Boundary terms in a cluster bound for the extended Hubbard model on a chain with four-rings and five sites per cell at n = 1

Spin-½ electrons move on an infinite one-dimensional lattice with sites A, B, C, D and E in each cell. Each cell's bonds, with the far end's cell offset in brackets, are of four types:
  α: A–C
  β: A–D, D–A(1)
  γ: B–D, D–E
  δ: C–E, B–C(1)
Coordination numbers are 3 for A and C, 2 for B and E, and 4 for D.

  H = Σ_bonds [−t T_ij + V q_i q_j] + Σ_sites (U/2) q_i²,

with T_ij = Σ_σ (c†_iσ c_jσ + h.c.) and q_i = n_i − 1. Here t = 1, V = 1.5 and U = 4. There is n = 1 electron per site, and e is the ground-state energy per site.

Take the cluster B0 D0 A1 C1 E1, with sites numbered 1 to 5 in that order. Sites are named by position, so B1 is site B of cell 1. Which equalities between the means of equivalent operators raise its lower bound on e most, starting from equal weights?

Bounds are rounded outwards (lower ones down, upper ones up). Gaps and percentages come from the printed numbers.

Averaging a ground state over the lattice's symmetries keeps its energy and gives equivalent terms equal means. The equivalent sites are B ~ E. So if a cluster operator h has the same total coefficient, for each type of term, as one cell of H, then 5e = ⟨h⟩, which is at least the lowest level λ of h over all sectors of particle number and Sᶻ. Particle–hole symmetry makes a chemical potential unnecessary. A cluster's means refer to the lowest state of h, or to a mixture if there are several. The cluster has the bonds α 34, β 23, γ 12, δ 14 45. Equal weights give
  h = −(T_14 + T_34 + T_45) − 2(T_12 + T_23) + 2(q_1² + q_2² + q_3² + q_4² + q_5²) + 1.5(q_1 q_4 + q_3 q_4 + q_4 q_5) + 3(q_1 q_2 + q_2 q_3),
and e ≥ −1.2666. The largest sector has 100 states. Some of the means that should agree are (uncertified)
  q_1² 0.290, q_5² 0.250;
  T_14 0.351, T_45 1.663;
  q_1 q_4 −0.034, q_4 q_5 −0.235.

Upper bounds come from trial states. Uncorrelated sites, filled at random so as to minimize just the on-site terms, have energy 0. A Hartree–Fock state (local spins up to 0.35, a net spin of 0.10 per site) gives e ≤ −0.7515. Matrix-product states of bond dimension 16, 40 and 100 give e ≤ −0.7907, −0.8188 and −0.8225, the last with Sᶻ = 1/2 per cell. A gap is the distance from a lower bound to −0.8225, relative to the energy 0.8225 gained over the uncorrelated sites.

If operators F and G are equivalent in the lattice, a multiple of F − G may be added to h, and the best one forces ⟨F⟩ = ⟨G⟩. We write S_i for the spin at i, X_ij = Σ_σ (c†_iσ c_jσ + h.c.)(n_i,−σ − ½), Y_ij = Σ_σ (c†_iσ c_jσ + h.c.)(n_i,−σ − n_j,−σ)² and S_ij = ½ c†_i σ c_j + h.c. (σ being the Pauli matrices). For the five types of operator whose means disagree most, among simple ones on up to three orbitals, imposing just the most violated relation gives
  Y_45 − Y_14, with mean 1.405: e ≥ −1.2124;
  T_45 − T_14, with mean 1.312: e ≥ −1.2145;
  S_1·S_4 − S_4·S_5, with mean 0.495: e ≥ −1.2163;
  q_3² T_45 − q_3² T_14, with mean 0.424: e ≥ −1.2346;
  q_1² T_45 − q_5² T_14, with mean 0.389: e ≥ −1.2163.
Each step below makes such trials and keeps the best, reoptimizing all coefficients. An arrow is a translation, and ~ another symmetry.
step | F | G | their sites | ⟨F⟩, ⟨G⟩ before | both after | lower bound | its rise as a share of the starting gap
1 | Y_45 | Y_14 | C1 E1 ~ B0 C1 | 1.615, 0.210 | 1.023 | −1.2124 | 12%
2 | q_1² | q_5² | B0 ~ E1 | 0.331, 0.143 | 0.252 | −1.1748 | 8.5%
3 | X_13 | X_53 | B0 A1 ~ E1 A1 | 0.162, −0.112 | 0.032 | −1.1444 | 6.8%
4 | S_1·S_35 | S_5·S_13 | B0 A1 E1 ~ E1 B0 A1 | 0.011, −0.037 | −0.007 | −1.1400 | 1.0%
5 | q_4 T_13 | q_4 T_35 | C1 B0 A1 ~ C1 A1 E1 | 0.068, 0.014 | 0.044 | −1.1389 | 0.2%
6 | X_31 | X_35 | A1 B0 ~ A1 E1 | 0.021, −0.056 | −0.018 | −1.1363 | 0.6%
7 | q_1 q_3 | q_3 q_5 | B0 A1 ~ A1 E1 | 0.153, 0.126 | 0.146 | −1.1355 | 0.2%
8 | q_1² T_34 | q_5² T_34 | B0 A1 C1 ~ E1 A1 C1 | −0.042, −0.062 | −0.051 | −1.1350 | 0.1%
9 | S_1·S_4 | S_4·S_5 | B0 C1 ~ C1 E1 | −0.249, −0.270 | −0.259 | −1.1347 | 0.1%

Steps 1, 3, 4, 5, 6, 7, 8 and 9 bring in operators that h did not contain. Rounded to three decimals, the final certificate adds to h
  0.322(Y_45 − Y_14) + 0.931(q_1² − q_5²) + 1.023(X_13 − X_53) + 0.451(S_1·S_35 − S_5·S_13) + 0.563(q_4 T_13 − q_4 T_35) + 0.25(X_31 − X_35) + 0.297(q_1 q_3 − q_3 q_5) + 0.235(q_1² T_34 − q_5² T_34) + 0.125(S_1·S_4 − S_4·S_5).
With 0, 1, 2, … electrons the lowest levels are about 20.50, 9.23, 0.85, −3.64, −5.673, −5.673, −5.673, −3.64, 0.85, 9.23, 20.50. The proved minimum gives e ≥ −5.6733/5 ≥ −1.1347.

Optimizing the weights of H's terms imposes 3 relations and gives −1.1722. Whole families, with P_ij = c†_i↑ c†_i↓ c_j↓ c_j↑ + h.c. and R_kij = c†_k↑ c†_k↓ (c_i↓ c_j↑ + c_j↓ c_i↑) + h.c., add to that:
family | more relations | lower bound | share of that gap closed
+ X_ij | 3 | −1.1430 | 8.4%
+ S_k·S_ij | 2 | −1.1512 | 6.0%
+ q_k² T_ij | 3 | −1.1544 | 5.1%
+ q_k T_ij | 2 | −1.1633 | 2.5%
+ R_kij | 2 | −1.1674 | 1.4%
+ P_ij | 2 | −1.1700 | 0.6%
+ q_k² S_i·S_j | 5 | −1.1703 | 0.5%
+ S_i·S_j | 2 | −1.1708 | 0.4%
+ q_i q_j | 1 | −1.1712 | 0.3%
+ q_i² q_j² | 2 | −1.1720 | 0.1%
+ the families on up to two orbitals together | 11 | −1.1375 | 10%
+ the families on up to three orbitals together | 25 | −1.1337 | 11%
The first eight families' largest mismatches at the optimized weights are X_13 0.151 against X_53 −0.098; S_4·S_13 0.103 against S_4·S_35 −0.032; q_5² T_34 0.034 against q_1² T_34 −0.134; q_5 T_13 0.034 against q_1 T_35 −0.091; R_513 0.014 against R_135 −0.026; P_45 0.159 against P_14 0.141; q_3² S_4·S_5 −0.114 against q_3² S_1·S_4 −0.133; S_1·S_3 0.066 against S_3·S_5 0.049.
The family Y_ij, with one relation, gains next to nothing alone and has no row. The last row took 0.8 s from a warm start, and the nine chosen relations reach 99.2% of its gain over their starting point.

The gap 0.3112 of the best bound splits among the terms of H by the difference of their uncertified means:
term | coefficient per site | mean in the bound | in the best trial state | part of the gap
q_i² on A | 0.4 | 0.5046 | 0.2730 | −0.093
q_i² on B and E | 0.8 | 0.3880 | 0.2641 | −0.099
q_i² on C | 0.4 | 0.4101 | 0.3368 | −0.029
q_i² on D | 0.4 | 0.4952 | 0.3842 | −0.044
T_ij on α bonds | −0.2 | −0.1183 | 0.4331 | −0.110
q_i q_j on α bonds | 0.3 | −0.1620 | −0.0705 | 0.027
T_ij on β bonds | −0.4 | 1.6483 | 0.8732 | 0.310
q_i q_j on β bonds | 0.6 | −0.4197 | −0.1192 | 0.180
T_ij on γ bonds | −0.4 | 0.7346 | 0.7530 | −0.007
q_i q_j on γ bonds | 0.6 | −0.2103 | −0.1066 | 0.062
T_ij on δ bonds | −0.4 | 1.2442 | 1.1167 | 0.051
q_i q_j on δ bonds | 0.6 | −0.2572 | −0.1518 | 0.063

Result: −1.1337 ≤ e ≤ −0.8225, a gap of 38%. The lower bound comes from adding the families on up to three orbitals together, by a separate certificate that is not shown. The best mean-field energy found, −0.7515, is too high by 0.0710 to 0.3822.